Temple and Schur bounds for Fe₄ as a sulfide-bridged cubane

All 4 sites are Fe³⁺ (s = 5/2). H = Σ J Sᵢ·Sⱼ over 6 bonds (model values, cm⁻¹):
J = 330 on 3–4
J = 300 on 1–2, 1–4, 2–3
J = 280 on 2–4
J = 250 on 1–3
Bound E(S), the lowest energy of total spin S, and find the ground state's spin.

Bounds are rounded outwards (lower ones down, upper ones up), and the squared elements w and the terms of Schur's sum are rounded up. Errors and differences come from the printed numbers.

With S(…) summing spins, H is H₀ = 250 S₁·S₃ + 280 S₂·S₄ + 300 S(1,3)·S(2,4) plus V = 30 S₃·S₄. If S(1,3) and S(2,4) have spins a and b, H₀ has Kambe's levels ε = −25 a(a+1) − 10 b(b+1) + 150 S(S+1) − 4637.5. Also 30 S₃·S₄ ≥ −30×(5/2)×(5/2 + 1) = −262.5.

By Weyl, a sector's nth level is at least its nth ε − 262.5; ρ is this bound for n = 2. Its first Kambe state has ⟨H⟩ = η ≥ E, where each bond of V adds J × projection factors × the dot product of the groups it joins. V's squared elements w to other states follow from 6j symbols, and only nonzero ones are listed. Temple gives E ≥ η − Σw/(ρ − η) if η < ρ. The Schur complement gives E ≥ L if L < ρ and Σ w/(ε − 262.5 − L) ≤ η − L.

S = 0, 6 multiplets: (a, b) = (5, 5) at ε = −5687.5, (4, 4) at −5337.5, (3, 3) at −5057.5, (2, 2) at −4847.5, …
  η = −5687.5 + 30×(1/2)×(1/2)×(−30) = −5912.5, and ρ = −5600.
  To (4, 4) at −5337.5: w = 30²×275/144 < 1719
  Temple: E ≥ −5912.5 − 1719/312.5 ≥ −5918.01.
  Schur: L = −5917.91 works, as 1719/317.91 ≤ 5.408 ≤ 5.41.

S = 1, 15 multiplets: (a, b) = (5, 5) at ε = −5387.5, (5, 4) at −5287.5, (4, 5) at −5137.5, (4, 4) at −5037.5, …
  η = −5387.5 + 30×(1/2)×(1/2)×(−29) = −5605, and ρ = −5550.
  To (5, 4) at −5287.5: w = 30²×3/8 = 337.5
  To (4, 5) at −5137.5: w = 30²×3/8 = 337.5
  To (4, 4) at −5037.5: w = 30²×11/6 = 1650
  Temple: E ≥ −5605 − 2325/55 ≥ −5647.28.
  Schur: L = −5616.82 works, as 337.5/66.82 + 337.5/216.82 + 1650/316.82 ≤ 5.051 + 1.557 + 5.209 = 11.817 ≤ 11.82.

Diagonalization certifies −5916.5773 ≤ E(0) ≤ −5916.5772. Errors from that upper end, relative to η − E ≈ −5912.5 + 5916.5772 = 4.0772, with Schur and Ritz keeping the lowest Kambe states exactly:
  Weyl: ≥ −5950 (820%)
  Temple: ≥ −5918.01 (35%)
  1 state: ≥ −5917.91 (33%), ≤ −5912.5 (100%)
  2 states: ≥ −5916.597 (0.49%), ≤ −5916.506 (1.7%)
  3 states: ≥ −5916.5776 (<0.01%), ≤ −5916.5762 (0.025%)
Second-order perturbation theory, −5912.5 − 1719/350 ≈ −5917.41, is too low by 20% of η − E.

For other spins Weyl gives E(2) ≥ −5050 from (5, 5), E(3) ≥ −4150 from (5, 5), E(4) ≥ −2950 from (5, 5), and no less for the rest. So S = 0 is lowest, by between −5616.82 + 5916.5772 = 299.7572 and −5605 + 5916.5773 = 311.5773 cm⁻¹.